Three bosons on a ring with a lattice of five wells

Three bosons (ħ = m = 1) move in the continuum on a ring of circumference 10, with −5 ≤ x ≤ 5, in the potential v(x) = −0.2 cos(πx). They have the Gaussian repulsion w(r) = 4 exp(−4r²) along the chord r = (10/π)|sin(πΔx/10)|. E is the lowest level without flux. What does a flux Φ of half a quantum do?

Bounds, including those on one-particle levels, are rounded outwards (lower ones down, upper ones up). Gaps come from the printed numbers.

The lowest one-particle levels are:
Φ | orbital | free wavenumber | energy to first order in v | certified at least
0 | 1 | 0 | 0 + 0 | −0.005
0 | 2, 3 | ±(1/5)π | 0.197 + 0 ± 0 | 0.192, 0.192
0 | 4, 5 | ±(2/5)π | 0.790 + 0 ± 0 | 0.778, 0.778
½ | 1, 2 | ±(1/10)π | 0.049 + 0 ± 0 | 0.045, 0.045
Dropping w gives E ≥ −3 × 0.005 = −0.015.

A preliminary trial state gives E ≤ 0.36. Bazley's inequality w ≥ P[P(w + c)⁻¹P]⁻¹P − c holds for any projection P and shift c > 0. If P keeps the orbital products with energy under the cutoff 0.36 + 3c, all others stay at or above 0.36, and a finite matrix gives the bound. Projected singly, the pairs in the orbitals (1,1,1), even or odd under exchange, would trade means for harmonic means:
pair | number | ⟨w⟩ | 1/⟨1/(w + 0.2)⟩ − 0.2
(1,1) even | 3 | 0.357 | 0.040
First order is about −0.015 + 3 × 0.357 ≈ 1.056. The cutoff 0.96 keeps twelve states and gives 0.136.

Rayleigh–Ritz gives upper bounds, and gaps are relative to w's effect, 0.365.
c | cutoff | states | lower | upper | gap | time
0.2 | 0.96 | 12 | 0.13 | 0.66 | 145% | 20 ms
0.7 | 2.46 | 47 | 0.27 | 0.39 | 33% | 20 ms
2 | 6.36 | 161 | 0.340 | 0.353 | 3.6% | 40 ms
5 | 15.36 | 573 | 0.34919 | 0.35002 | 0.23% | 0.14 s
10 | 30.36 | 1517 | 0.349771 | 0.349788 | 0.0047% | 1.2 s
At the fixed cutoff 15.36, c = 0.25 gives 0.34179, c = 2.5 gives 0.34850, c = 5 gives 0.34919 and c = 5.5 gives only the omitted states' 15.36 − 3 × 5.5 = −1.14. Altogether 0.349771 ≤ E ≤ 0.349788.

The same method encloses the other state.
state | bound without w | main orbitals and weight | lower | upper | minus E
lowest level at Φ = ½ | 0.135 | degenerate | 0.496867 | 0.496884 | [0.147079, 0.147113]
The flux raises the ground state by between 0.147079 and 0.147113.

Other repulsions give:
w | ground state at Φ = 0 | at Φ = ½ | shift
0.4 exp(−4r²) | [0.07578, 0.07593] | [0.22330, 0.22345] | [0.14737, 0.14767]
exp(−4r²) | [0.16429, 0.16482] | [0.31173, 0.31226] | [0.14691, 0.14797]
2 exp(−4r²) | [0.25574, 0.25665] | [0.40302, 0.40393] | [0.14637, 0.14819]
6 exp(−4r²) | [0.39655, 0.39709] | [0.54358, 0.54411] | [0.14649, 0.14756]